Cluster expansion of a lattice gas on the rock-salt lattice: how to share the energy among clusters

The infinite rock-salt lattice consists of the integer points (x, y, z), of type A where x + y + z is even and B where it is odd, with metric R² = x² + y² + z². Each site has an occupation n = 0 or 1, and H = Σ V nᵢnⱼ + Σ W nᵢnⱼnₖ − Σ μ nᵢ, counting each pair once, with couplings labelled by symmetry class. W₁ acts on every image of the right triangle (0,0,0), (1,0,0), (0,1,0) (6 per site). W₂ acts on every image of the right triangle (0,0,0), (1,0,0), (1,1,0) (6 per site).

class | R² | example | pairs per site
1 | 1 | (0,0,0) to (1,0,0), A–B | 3
2 | 2 | (0,0,0) to (1,1,0), A–A | 3

Bound the ground-state energy per site, E₀, for (V₁, V₂, W₁, W₂, μ) = (3, 2, −1, 1, 19), (3, 1, 1, −1, 28) and (5, 4, −2, 1, 36).

Lower bounds given as decimals are rounded down. Gaps come from the printed bounds.

With spatial averages θ = ⟨n⟩, P = ⟨nᵢnⱼ⟩ and T = ⟨nᵢnⱼnₖ⟩, the energy per site is E = 3V₁P₁ + 3V₂P₂ + 6W₁T₁ + 6W₂T₂ − (1/2)μθ_A − (1/2)μθ_B. If a cluster's energy ε averages to E over its symmetry images, then E₀ ≥ min ε. Equal shares divide each coefficient by the number of such terms in the cluster. Optimized shares, from a linear program, move weight between terms that are congruent under the lattice's symmetries. Consistent marginals also allow differences of congruent products that are not in H, which average to zero too. Every bound is checked exactly on all states. The clusters need not be nested, and a site's letter also stands for its value.

sites | cluster | terms in θ_A, θ_B, P₁, P₂, T₁, T₂ | states up to symmetry
8 | a (0,0,0), b (1,0,0), c (0,1,0), d (1,1,0), e (0,0,1), f (1,0,1), g (0,1,1), k (1,1,1) | 4, 4, 12, 6, 12, 12 | 35
9 | a (0,−1,0), b (1,−1,0), c (2,−1,0), d (0,0,0), e (1,0,0), f (2,0,0), g (0,1,0), k (1,1,0), l (2,1,0) | 4, 5, 12, 4, 8, 8 | 102
11 | a (0,0,−1), b (1,0,−1), c (0,−1,0), d (1,−1,0), e (0,0,0), f (1,0,0), g (2,0,0), k (0,1,0), l (1,1,0), m (0,0,1), o (1,0,1) | 6, 5, 14, 12, 12, 16 | 440
12 | a (0,0,0), b (1,0,0), c (2,0,0), d (0,1,0), e (1,1,0), f (2,1,0), g (0,0,1), k (1,0,1), l (2,0,1), m (0,1,1), o (1,1,1), p (2,1,1) | 6, 6, 20, 11, 22, 22 | 720

The 8-site cluster can be checked by hand. The table below lists its states up to symmetry, with their sums of the terms in θ_A, θ_B, P₁, P₂, T₁, T₂, and their energies.
For (3, 2, −1, 1, 19), equal shares for (θ_A, θ_B, P₁, P₂, T₁, T₂) are (−19/8, −19/8, 3/4, 1, −1/2, 1/2), which gives ε₁ ≥ −89/8.
For (3, 1, 1, −1, 28), equal shares are (−7/2, −7/2, 3/4, 1/2, 1/2, −1/2), which gives ε₂ ≥ −65/4.
For (5, 4, −2, 1, 36), equal shares are (−9/2, −9/2, 5/4, 2, −1, 1/2), which gives ε₃ ≥ −45/2.

abcdefgk | sums of its terms | 8ε₁ | 4ε₂ | 4ε₃
00000000 | 0, 0, 0, 0, 0, 0 | 0 | 0 | 0
00000001 | 0, 1, 0, 0, 0, 0 | −19 | −14 | −18
00000010 | 1, 0, 0, 0, 0, 0 | −19 | −14 | −18
00000011 | 1, 1, 1, 0, 0, 0 | −32 | −25 | −31
00000110 | 2, 0, 0, 1, 0, 0 | −30 | −26 | −28
00000111 | 2, 1, 2, 1, 0, 1 | −33 | −36 | −34
00001001 | 0, 2, 0, 0, 0, 0 | −38 | −28 | −36
00001011 | 1, 2, 2, 0, 1, 0 | −49 | −34 | −48
00001111 | 2, 2, 4, 1, 2, 2 | −44 | −42 | −48
00010110 | 3, 0, 0, 3, 0, 0 | −33 | −36 | −30
00010111 | 3, 1, 3, 3, 0, 3 | −22 | −47 | −27
00011000 | 1, 1, 0, 0, 0, 0 | −38 | −28 | −36
00011001 | 1, 2, 1, 0, 0, 0 | −51 | −39 | −49
00011010 | 2, 1, 1, 1, 0, 0 | −43 | −37 | −41
00011011 | 2, 2, 3, 1, 1, 1 | −50 | −45 | −51
00011110 | 3, 1, 2, 3, 0, 1 | −36 | −46 | −36
00011111 | 3, 2, 5, 3, 2, 4 | −33 | −53 | −41
00101001 | 0, 3, 0, 0, 0, 0 | −57 | −42 | −54
00101011 | 1, 3, 3, 0, 3, 0 | −70 | −41 | −69
00101101 | 1, 3, 2, 0, 1, 0 | −68 | −48 | −66
00101111 | 2, 3, 5, 1, 4, 2 | −65 | −49 | −69
00111100 | 2, 2, 2, 1, 0, 0 | −56 | −48 | −54
00111101 | 2, 3, 4, 1, 2, 1 | −67 | −54 | −68
00111110 | 3, 2, 4, 3, 1, 2 | −43 | −54 | −46
00111111 | 3, 3, 7, 3, 5, 5 | −48 | −57 | −59
01101001 | 0, 4, 0, 0, 0, 0 | −76 | −56 | −72
01101011 | 1, 4, 3, 0, 3, 0 | −89 | −55 | −87
01101111 | 2, 4, 6, 1, 6, 2 | −86 | −56 | −90
01111110 | 3, 3, 6, 3, 3, 3 | −54 | −60 | −60
01111111 | 3, 4, 9, 3, 9, 6 | −67 | −59 | −81
10010110 | 4, 0, 0, 6, 0, 0 | −28 | −44 | −24
10010111 | 4, 1, 3, 6, 0, 3 | −17 | −55 | −21
10011111 | 4, 2, 6, 6, 2, 6 | −14 | −62 | −26
10111111 | 4, 3, 9, 6, 6, 9 | −19 | −65 | −39
11111111 | 4, 4, 12, 6, 12, 12 | −32 | −64 | −60

For (3, 2, −1, 1, 19), take vacancies only at (0,0,0), (1,1,0), (1,0,1), with periods (2,0,0), (0,2,0), (0,0,2) (8-site cell, space group Pm-3m). Its moments (θ_A, θ_B, P₁, P₂, T₁, T₂) are (1/4, 1, 1/4, 0, 1/4, 0), so E₀ ≤ −89/8. The table gives a lowest state of each cluster under equal shares, and its lower bounds. Gaps, in brackets, are relative to the ordering energy (a uniformly random configuration’s energy minus this one’s), −23/4 + 89/8 = 43/8. Consistent marginals gain nothing over optimized shares on these clusters. An entry “same” repeats the bound to its left.

sites | lowest state | equal | optimized
8 | 01101011 | −89/8 | same
9 | 101111101 | −51/4 (30%) | same
11 | 10101111010 | −269/21 (31%) | −35/3 (10%)
12 | 010101101111 | −11.604 (8.9%) | −89/8

So E₀ = −89/8. On 11 sites equal shares pick 10101111010, which, averaged over the cluster's symmetries, gives ⟨ae⟩ = 1 but ⟨ab⟩ = 0, although these are congruent.

For (3, 1, 1, −1, 28), take vacancies only at (1,0,0), with periods (2,0,0), (0,2,0), (0,0,2) (8-site cell, space group Pm-3m). Its moments are (1, 3/4, 3/4, 1, 1/2, 3/4), so E₀ ≤ −65/4. Gaps, in brackets, are relative to the ordering energy, −11 + 65/4 = 21/4. Consistent marginals gain nothing over optimized shares on these clusters.

sites | lowest state | equal | optimized
8 | 10111111 | −65/4 | same
9 | 111101111 | −96/5 (56%) | −33/2 (4.8%)
11 | 11110111111 | −793/42 (50%) | −49/3 (1.6%)
12 | 101111111101 | −2824/165 (16%) | −65/4

So E₀ = −65/4. On 9 sites equal shares pick 111101111, which gives ⟨be⟩ = 0 but ⟨ab⟩ = 1.

For (5, 4, −2, 1, 36), take vacancies only at (0,0,0), with periods (1,0,1), (1,0,−1), (0,2,0) (4-site cell, space group P4/mmm). Its moments are (1/2, 1, 1/2, 1/6, 1/2, 1/6), so E₀ ≤ −45/2. Gaps, in brackets, are relative to the ordering energy, −12 + 45/2 = 21/2. Consistent marginals gain nothing over optimized shares on these clusters.

sites | lowest state | equal | optimized
8 | 01101111 | −45/2 | same
9 | 101111101 | −51/2 (29%) | same
11 | 10101111010 | −179/7 (29%) | −23 (4.8%)
12 | 111101101111 | −267/11 (17%) | −45/2

So E₀ = −45/2.

The linear programs for the two largest clusters took 0.2 s on 11 sites and 0.3 s on 12 sites.